Pair creation of bosons on a graph of six sites and seven bonds

The a are boson annihilation operators. Enclose the lowest eigenvalue E₀ of
  (a) H = 10a₁†a₁ + 7a₂†a₂ + 5a₃†a₃ + 10a₄†a₄ + 10a₅†a₅ + 5a₆†a₆ + (2a₁a₂ + 2a₂a₃ + 2a₃a₄ + a₃a₅ + a₄a₅ + a₄a₆ + a₅a₆ + h.c.)
  (b) H = 8a₁†a₁ + 8a₂†a₂ + 16a₃†a₃ + 9a₄†a₄ + 9a₅†a₅ + 8a₆†a₆ + (4a₁a₂ − 2a₂a₃ − 2a₃a₄ − 2a₃a₅ + 4a₄a₅ − 2a₄a₆ − 2a₅a₆ + h.c.)
  (c) H = 11a₁†a₁ + 11a₂†a₂ + 11a₃†a₃ + 11a₄†a₄ + 11a₅†a₅ + 11a₆†a₆ + (3a₁a₂ + 3a₂a₃ + 3a₃a₄ + 3a₃a₅ + 3a₄a₅ + 3a₄a₆ + 3a₅a₆ + h.c.)

Bounds are rounded outwards (lower ones down, upper ones up). Percentages come from the rounded numbers as printed.

(a) Write |A|² for A†A, and share each pair term between the squares of its two sites:
  |9a₁ + a₂†|² = 1 + 81a₁†a₁ + a₂†a₂ + (9a₁a₂ + h.c.)
  |a₁† + 6a₂ + a₃†|² = 2 + a₁†a₁ + 36a₂†a₂ + a₃†a₃ + (6a₁a₂ + a₃†a₁ + 6a₂a₃ + h.c.)
  |2a₂† + 8a₃ + a₄† + a₅†|² = 6 + 4a₂†a₂ + 64a₃†a₃ + a₄†a₄ + a₅†a₅ + (16a₂a₃ + 2a₄†a₂ + 2a₅†a₂ + 8a₃a₄ + 8a₃a₅ + a₅†a₄ + h.c.)
  |3a₃† + 18a₄ + a₅† + a₆†|² = 11 + 9a₃†a₃ + 324a₄†a₄ + a₅†a₅ + a₆†a₆ + (54a₃a₄ + 3a₅†a₃ + 3a₆†a₃ + 18a₄a₅ + 18a₄a₆ + a₆†a₅ + h.c.)
  |a₃† + a₄† + 18a₅ + a₆†|² = 3 + a₃†a₃ + a₄†a₄ + 324a₅†a₅ + a₆†a₆ + (a₄†a₃ + 18a₃a₅ + a₆†a₃ + 18a₄a₅ + a₆†a₄ + 18a₅a₆ + h.c.)
  |a₄† + a₅† + 8a₆|² = 2 + a₄†a₄ + a₅†a₅ + 64a₆†a₆ + (a₅†a₄ + 8a₄a₆ + 8a₅a₆ + h.c.)
Subtracting these from H with weights 1/9, 1/6, 1/16, 1/36, 1/36, 1/16 leaves R, where
  72R = −96 + 60a₁†a₁ + 46a₂†a₂ + 40a₃†a₃ + 61a₄†a₄ + 61a₅†a₅ + 68a₆†a₆ − (12a₃†a₁ + 9a₄†a₂ + 9a₅†a₂ + 2a₄†a₃ + 6a₅†a₃ + 8a₆†a₃ + 9a₅†a₄ + 2a₆†a₄ + 2a₆†a₅ + h.c.).
Its quadratic part is diagonally dominant, hence nonnegative, so E₀ ≥ −4/3 ≥ −1.3334.

For an upper bound, take (16 − 2a₁†a₂† − 2a₂†a₃† − 2a₃†a₄† − a₃†a₅† − a₄†a₅† − a₄†a₆† − a₅†a₆†)|0⟩. With amplitudes v₀ and vᵢⱼ, pair couplings g and frequencies ω, the energy is 2v₀Σ gᵢⱼvᵢⱼ + Σ (ωᵢ + ωⱼ)vᵢⱼ² over the squared norm. So ⟨H⟩ = [32·(−16) + 17·4 + 12·4 + 15·4 + 15 + 20 + 15 + 15]/272 = −271/272 ≤ −0.9963.

Hence −1.3334 ≤ E₀ ≤ −0.9963, a gap of 34% of the trial energy's depth below the vacuum (at 0). Numerically (uncertified) E₀ ≈ −1.1509, so the lower bound has 54% of the slack.

(b) Take
  |7a₁ + 2a₂†|² = 4 + 49a₁†a₁ + 4a₂†a₂ + (14a₁a₂ + h.c.)
  |4a₁† + 14a₂ − a₃†|² = 17 + 16a₁†a₁ + 196a₂†a₂ + a₃†a₃ + (56a₁a₂ − 4a₃†a₁ − 14a₂a₃ + h.c.)
  |−a₂† + 10a₃ − a₄† − a₅†|² = 3 + a₂†a₂ + 100a₃†a₃ + a₄†a₄ + a₅†a₅ − (10a₂a₃ − a₄†a₂ − a₅†a₂ + 10a₃a₄ + 10a₃a₅ − a₅†a₄ + h.c.)
  |−a₃† + 14a₄ + 4a₅† − 2a₆†|² = 21 + a₃†a₃ + 196a₄†a₄ + 16a₅†a₅ + 4a₆†a₆ − (14a₃a₄ + 4a₅†a₃ − 2a₆†a₃ − 56a₄a₅ + 28a₄a₆ + 8a₆†a₅ + h.c.)
  |−a₃† + 4a₄† + 14a₅ − 2a₆†|² = 21 + a₃†a₃ + 16a₄†a₄ + 196a₅†a₅ + 4a₆†a₆ − (4a₄†a₃ + 14a₃a₅ − 2a₆†a₃ − 56a₄a₅ + 8a₆†a₄ + 28a₅a₆ + h.c.)
  |−a₄† − a₅† + 7a₆|² = 2 + a₄†a₄ + a₅†a₅ + 49a₆†a₆ + (a₅†a₄ − 7a₄a₆ − 7a₅a₆ + h.c.)
Subtracting these from H with weights 1/7, 1/28, 3/20, 1/28, 1/28, 1/7 leaves R, where
  140R = −478 + 60a₁†a₁ + 39a₂†a₂ + 125a₃†a₃ + 159a₄†a₄ + 159a₅†a₅ + 100a₆†a₆ + (20a₃†a₁ − 21a₄†a₂ − 21a₅†a₂ + 20a₄†a₃ + 20a₅†a₃ − 20a₆†a₃ − 41a₅†a₄ + 40a₆†a₄ + 40a₆†a₅ + h.c.).
The quadratic part of 140R is (20/3)|3a₁ + a₃|² + (3/13)|13a₂ − 7a₄ − 7a₅|² + 4|−a₃ + 2a₄ + 2a₅ + 5a₆|² + (1/21)|49a₃ + 12a₄ + 12a₅|² + (10/6461)|284a₄ − 171a₅|² + (5650/71)|a₅|², so E₀ ≥ −239/70 ≥ −3.4143.

For an upper bound, take (14 − 3a₁†a₂† + a₂†a₃† + a₃†a₄† + a₃†a₅† − 3a₄†a₅† + a₄†a₆† + a₅†a₆†)|0⟩. So ⟨H⟩ = [28·(−34) + 16·9 + 24 + 25 + 25 + 18·9 + 17 + 17]/219 = −538/219 ≤ −2.4566.

Hence −3.4143 ≤ E₀ ≤ −2.4566, a gap of 39% of the trial energy's depth below the vacuum (at 0). Numerically E₀ ≈ −3.1454, so the upper bound has 72% of the slack.

(c) Take
  |20a₁ + 3a₂†|² = 9 + 400a₁†a₁ + 9a₂†a₂ + (60a₁a₂ + h.c.)
  |3a₁† + 20a₂ + 3a₃†|² = 18 + 9a₁†a₁ + 400a₂†a₂ + 9a₃†a₃ + (60a₁a₂ + 9a₃†a₁ + 60a₂a₃ + h.c.)
  |a₂† + 6a₃ + a₄† + a₅†|² = 3 + a₂†a₂ + 36a₃†a₃ + a₄†a₄ + a₅†a₅ + (6a₂a₃ + a₄†a₂ + a₅†a₂ + 6a₃a₄ + 6a₃a₅ + a₅†a₄ + h.c.)
  |a₃† + 6a₄ + a₅† + a₆†|² = 3 + a₃†a₃ + 36a₄†a₄ + a₅†a₅ + a₆†a₆ + (6a₃a₄ + a₅†a₃ + a₆†a₃ + 6a₄a₅ + 6a₄a₆ + a₆†a₅ + h.c.)
  |a₃† + a₄† + 6a₅ + a₆†|² = 3 + a₃†a₃ + a₄†a₄ + 36a₅†a₅ + a₆†a₆ + (a₄†a₃ + 6a₃a₅ + a₆†a₃ + 6a₄a₅ + a₆†a₄ + 6a₅a₆ + h.c.)
  |a₄† + a₅† + 6a₆|² = 2 + a₄†a₄ + a₅†a₅ + 36a₆†a₆ + (a₅†a₄ + 6a₄a₆ + 6a₅a₆ + h.c.)
Subtracting these from H with weights 1/40, 1/40, 1/4, 1/4, 1/4, 1/4 leaves R, where
  40R = −137 + 31a₁†a₁ + 21a₂†a₂ + 51a₃†a₃ + 50a₄†a₄ + 50a₅†a₅ + 60a₆†a₆ − (9a₃†a₁ + 10a₄†a₂ + 10a₅†a₂ + 10a₄†a₃ + 10a₅†a₃ + 20a₆†a₃ + 20a₅†a₄ + 10a₆†a₄ + 10a₆†a₅ + h.c.).
Its quadratic part is diagonally dominant, hence nonnegative, so E₀ ≥ −3.425.

For an upper bound, take (8 − a₁†a₂† − a₂†a₃† − a₃†a₄† − a₃†a₅† − a₄†a₅† − a₄†a₆† − a₅†a₆†)|0⟩. So ⟨H⟩ = [16·(−21) + 22 + 22 + 22 + 22 + 22 + 22 + 22]/71 = −182/71 ≤ −2.5633.

Hence −3.425 ≤ E₀ ≤ −2.5633, a gap of 34% of the trial energy's depth below the vacuum (at 0). Numerically E₀ ≈ −3.1985, so the upper bound has 74% of the slack.